Temple's bound for He₄H₂⁹⁺ as a piece of the simple cubic lattice

Nuclei 1–6, of charges 2, 1, 2, 2, 1, 2, are fixed at (0,0,0), (0,1,0), (1,1,0), (1,1,1), (1,2,1) and (2,2,1), in units of 1.2. An electron in ℝ³, at distances r₁, …, r₆ from them, has H = −½Δ − 2/r₁ − 1/r₂ − 2/r₃ − 2/r₄ − 1/r₅ − 2/r₆ in atomic units. We enclose its ground energy E from a trial function's mean ⟨H⟩ and variance σ².

Bounds are rounded outwards (lower ones down, upper ones up), and gaps come from the printed numbers. Each basis's ⟨H⟩ and Eckart's numerator are rounded up, and ρ and Eckart's denominator down.

The point group C₂ makes the sites within {1,6}, {2,5} and {3,4} equivalent. The distances, which the sums use unrounded, are
site | to 1 | to 2 | to 3 | to 4 | to 5 | to 6 | others' charge/distance, summed | ⟨H⟩ in its 1s orbital
1 | 0 | 1.2 | 1.70 | 2.08 | 2.94 | 3.6 | 3.87 | −5.84
2 | 1.2 | 0 | 1.2 | 1.70 | 2.08 | 2.94 | 5.67 | −5.37
3 | 1.70 | 1.2 | 0 | 1.2 | 1.70 | 2.08 | 5.23 | −7.15

The ground state has no node, so the group leaves it unchanged, and all trial functions below are invariant too. If ρ is at most the next level of that symmetry, then ⟨(H−E)(H−ρ)⟩ ≥ 0, so E ≥ ⟨H⟩ − σ²/(ρ − ⟨H⟩) once ⟨H⟩ < ρ. Birman–Schwinger with N Sturmian shells on each of the 6 sites and a bounded tail certifies these floors under the first three such levels:
N | lowest | second | third | time
2 | −11.1 | −10.9 | −8.22 | 20 ms
4 | −8.12 | −6.94 | −5.51 | 30 ms
6 | −7.85 | −6.14 | −5.21 | 80 ms
8 | −7.81 | −5.95 | −5.16 | 0.3 s
10 | −7.785 | −5.891 | −5.145 | 1.8 s
So take ρ = −5.9.

As a first trial function u, add up
e^(−2rᵢ²) + e^(−12rᵢ²) for i = 1,6;
2e^(−2rᵢ²) for i = 2,5;
e^(−0.4rᵢ²) + 10e^(−2rᵢ²) + 6e^(−12rᵢ²) for i = 3,4.
With T = −½Δ and V = T − H, normalized u has ⟨T⟩ = 1.94, ⟨V⟩ = 9.54, ‖Tu‖² = 13.31, 2⟨Tu,Vu⟩ = 56.80 and ⟨V²⟩ = 105.97. So ⟨H⟩ is in [−7.61, −7.60] and σ² = ‖Hu‖² − ⟨H⟩² ≈ 13.31 − 56.80 + 105.97 − 57.82, from unrounded integrals, is at most 4.67, which gives E ≥ −7.61 − 4.67/1.7 ≥ −10.4.

Now give each site Gaussians with exponents 0.1×2.5ʲ, j = 0–31 for s, 1–10 for p, 1–6 for d and 2–4 for f, and keep their combinations of that symmetry; the interval integrals take 9.2 s. Temple uses the Ritz vector, and Lehmann's bound is Temple's maximized over the basis, which grows in j or in angular momentum, whichever gives the smaller σ². The split is the percentage of σ² within 0.06 of a site, from 0.06 to 0.6, and beyond 0.6 (uncertified).
basis | size | ⟨H⟩ | σ² ≤ | split | Temple | Lehmann | its gap/(−E)
s, j≤3 | 12 | −7.481 | 5.49 | 36/51/13 | −10.96 | −10.26 | 36%
s, j≤6 | 21 | −7.652 | 3.77 | 75/17/8 | −9.81 | −9.28 | 21%
s, j≤10 | 33 | −7.659 | 1.23 | 52/22/26 | −8.36 | −8.28 | 8.0%
sp, j≤10 | 123 | −7.762 | 0.634 | 94/2/4 | −8.11 | −8.06 | 3.8%
sp, j≤15 | 138 | −7.7627 | 0.0960 | 65/13/22 | −7.815 | −7.812 | 0.63%
sp, j≤20 | 153 | −7.7627 | 0.0413 | 18/30/52 | −7.785 | −7.783 | 0.26%
spd, j≤20 | 243 | −7.76569 | 0.00808 | 78/8/14 | −7.7701 | −7.7699 | 0.054%
spd, j≤25 | 258 | −7.76569 | 0.00244 | 28/27/45 | −7.7670 | −7.7669 | 0.016%
spdf, j≤25 | 321 | −7.765780 | 0.000831 | 79/11/10 | −7.76623 | −7.76620 | 0.0054%
spdf, j≤31 | 339 | −7.765780 | 0.000232 | 23/40/37 | −7.76591 | −7.76589 | 0.0014%
In the last row Temple's bound is 0.000232/1.87 ≈ 0.00012 under ⟨H⟩, and beats the Sturmian floor −7.785.

Raising the top exponent from 954 to 93132 divides σ² by 6.6 and lifts Temple's bound by 0.30, while the unrounded ⟨H⟩ moves by 2×10⁻⁵. A missing cusp costs variance in proportion to (charge × ψ)² at the site. The best ψ has |ψ| = 0.17 at {1,6}, |ψ| = 0.22 at {2,5} and |ψ| = 1.1 at {3,4}, which, counting every site, predicts shares of 2%, 1% and 97%; within 0.06 of the sites, the row sp, j≤10 has 2%, 1% and 97%.

Leaving out some of the 339 functions moves the two unrounded bounds as follows:
left out | ⟨H⟩ rises by | Lehmann falls by
j>10 | 2.4×10⁻⁵ | 0.27
exponents up to 0.25 | 1.0×10⁻⁶ | 6.2×10⁻⁶
p | 0.0040 | 0.036
d | 0.0019 | 0.0098
f | 8.5×10⁻⁵ | 0.00070
those on {1,6} | 0.0044 | 0.0032
those on {2,5} | 0.0026 | 0.018
those on {3,4} | 0.22 | 0.34

The second level's floor from N = 2, −10.9, is under E itself and can't serve as ρ. With ρ = −6.94 from N = 4, Temple's last gap would be 0.00028 in place of 0.00012. Ignoring symmetry, ρ couldn't exceed the first excited level, about −6.50 (uncertified), which would widen the gap at least 1.4-fold. Lehmann's method with two levels under ρ = −5.15 gives E ≥ −7.76586. Its floor for the second level of this symmetry, with the second Ritz value, puts that level in [−5.83405, −5.83381], which is [1.93173, 1.93205] above E. By Eckart's inequality, at most (⟨H⟩ − E)/(ρ − E) ≤ 8.0×10⁻⁵/1.86 ≤ 4.4×10⁻⁵ of the last Ritz vector's squared norm lies outside the true state. Altogether −7.76586 ≤ E ≤ −7.76578.